The first gap of a non-separable three-dimensional optical lattice, without searching the zone

An atom in the infinite continuum has H = −(∂x² + 0.75∂y² + 2∂z²) + V, of period 2π in each coordinate, with

V = −1.5 C₁ − 1.5 C₂ − 1.5 C₃ − 0.4 C₄ − 0.1 C₅ + 0.4 C₆ − 0.5 C₇
C₁ = cos x
C₂ = cos y
C₃ = cos z
C₄ = cos x cos z
C₅ = cos y cos z
C₆ = cos 2z
C₇ = cos y cos 2z

All quantities are dimensionless, and Eₙ(k) is the nth Bloch level. Bound Δ = min E₂(k) − max E₁(k).

Bounds are rounded outwards (lower ones down, upper ones up). Percentages and bounds on Δ come from the printed numbers.

First compare with separable potentials. For factors in [−1, 1], a product falls short of 1 by at most the sum of their shortfalls, and is at most the mean of their squares. Both bounds are exact at the origin:

−1 + cos x + cos z ≤ C₄ ≤ 1/2 + (1/4) cos 2x + (1/4) cos 2z
−1 + cos y + cos z ≤ C₅ ≤ 1/2 + (1/4) cos 2y + (1/4) cos 2z
−1 + cos y + cos 2z ≤ C₇ ≤ 1/2 + (1/4) cos 2y + (1/4) cos 4z
V ≥ V₋ = −0.5 − 1.5 cos x − 0.1 cos 2x − 1.5 cos y − 0.15 cos 2y − 1.5 cos z + 0.275 cos 2z − 0.125 cos 4z
V ≤ V₊ = 1 − 1.9 cos x − 2.1 cos y − 2 cos z − 0.1 cos 2z

Their bands are sums of one-dimensional bands, whose edges are periodic or antiperiodic levels. Leaving out the constants:

axis | V₋: band 1 starts above | V₋: band 2 starts above | V₊: band 1 ends below
x | −0.736 | 0.662 | −0.989
y | −0.854 | 0.488 | −1.261
z | −0.439 | 1.022 | −0.716

So E₁ ≤ 1 − 0.989 − 1.261 − 0.716 = −1.966 and, exciting along y, E₂ ≥ −0.5 − 0.736 + 0.488 − 0.439 = −1.187. That proves Δ ≥ 0.779.

Next put walls at x, y, z = ±π. Every Bloch state is allowed by free (Neumann) walls, and every state within hard (Dirichlet) walls obeys any Bloch condition. So at all k, E₂ is at least the second free level N₂, and E₁ at most the first hard level D₁. The box's states separate by parity. Term by term V ≥ −(1.5×1 + 1.5×1 + 1.5×1 + 0.4×1 + 0.1×1 + 0.4×1 + 0.5×1) = −5.9, and subdividing the cell proves V ≥ v = −5.11.

The factor cosⁿ(x/2) vanishes on the walls, and has ⟨−∂x²⟩ = n²/(8n − 4) and ⟨cos hx⟩ = n!²/[(n − h)!(n + h)!]. The product with n = 3, 3 and 2 has kinetic energy 9/20 + 27/80 + 2/3, and ⟨C₁⟩ = 3/4, ⟨C₂⟩ = 3/4, ⟨C₃⟩ = 2/3, ⟨C₄⟩ = 1/2, ⟨C₅⟩ = 1/2, ⟨C₆⟩ = 1/6 and ⟨C₇⟩ = 1/8. So D₁ ≤ −2.041, which with the bound from V₋ gives Δ ≥ 0.854.

N₂ is the least of the second all-even free level and the other parities' lowest ones.

In large bases of sines and cosines, Ritz's method and a Schur complement, with V ≥ −5.11 on the omitted functions, give:

walls | first function | its energy | lowest level | second level
free | 1 | 0 | [−2.182, −2.181] | [0.019, 0.020]
free | sin(z/2) | 1.25 | [−0.359, −0.358] | –
free | sin(y/2) | 0.9375 | [−0.87616, −0.87615] | –
free | sin(x/2) | 1 | [−0.696, −0.695] | –
free | sin(y/2) sin(z/2) | 2.1625 | [0.789, 0.790] | –
free | sin(x/2) sin(z/2) | 2.15 | [0.918, 0.919] | –
free | sin(x/2) sin(y/2) | 1.9375 | [0.600, 0.601] | –
free | sin(x/2) sin(y/2) sin(z/2) | 3.0625 | [2.072, 2.073] | –
hard | cos(x/2) cos(y/2) cos(z/2) | −1.4375 | [−2.09937, −2.09936] | –

So N₂ ≥ −0.87616, from the sin(y/2) level, D₁ ≤ −2.09936, and Δ ≥ 1.22320. Conversely, E₂ ≤ −0.87615 at k = (0, 1/2, 0) and E₁ ≥ −2.09937 at (1/2, 1/2, 1/2), so Δ ≤ 1.22322. Reflected in the walls, a box's states are Bloch states, and here the walls lose nothing within the precision. Smaller bases, with at least one function for each level, fall short of that upper bound on Δ as follows.

kinetic energy up to | free functions | N₂ ≥ | D₁ ≤ | Δ ≥ | relative shortfall | time
1 | 11 | −4.24 | −1.43 | −2.81 | 330% | 28 ms
2.5 | 28 | −3.05 | −1.67 | −1.38 | 213% | 83 ms
5 | 65 | −1.06 | −2.02 | 0.96 | 22% | 36 ms
10 | 159 | −0.8800 | −2.0958 | 1.2158 | 0.61% | 41 ms
20 | 398 | −0.87617 | −2.09934 | 1.22317 | 0.0041% | 72 ms

Moving one pair of walls to 0 and 2π gives N₂ ≥ −2.174 and D₁ ≤ −0.599 for x; N₂ ≥ −2.179 and D₁ ≤ −0.785 for y; N₂ ≥ −2.111 and D₁ ≤ −0.338 for z. Each of these fails to separate the bands.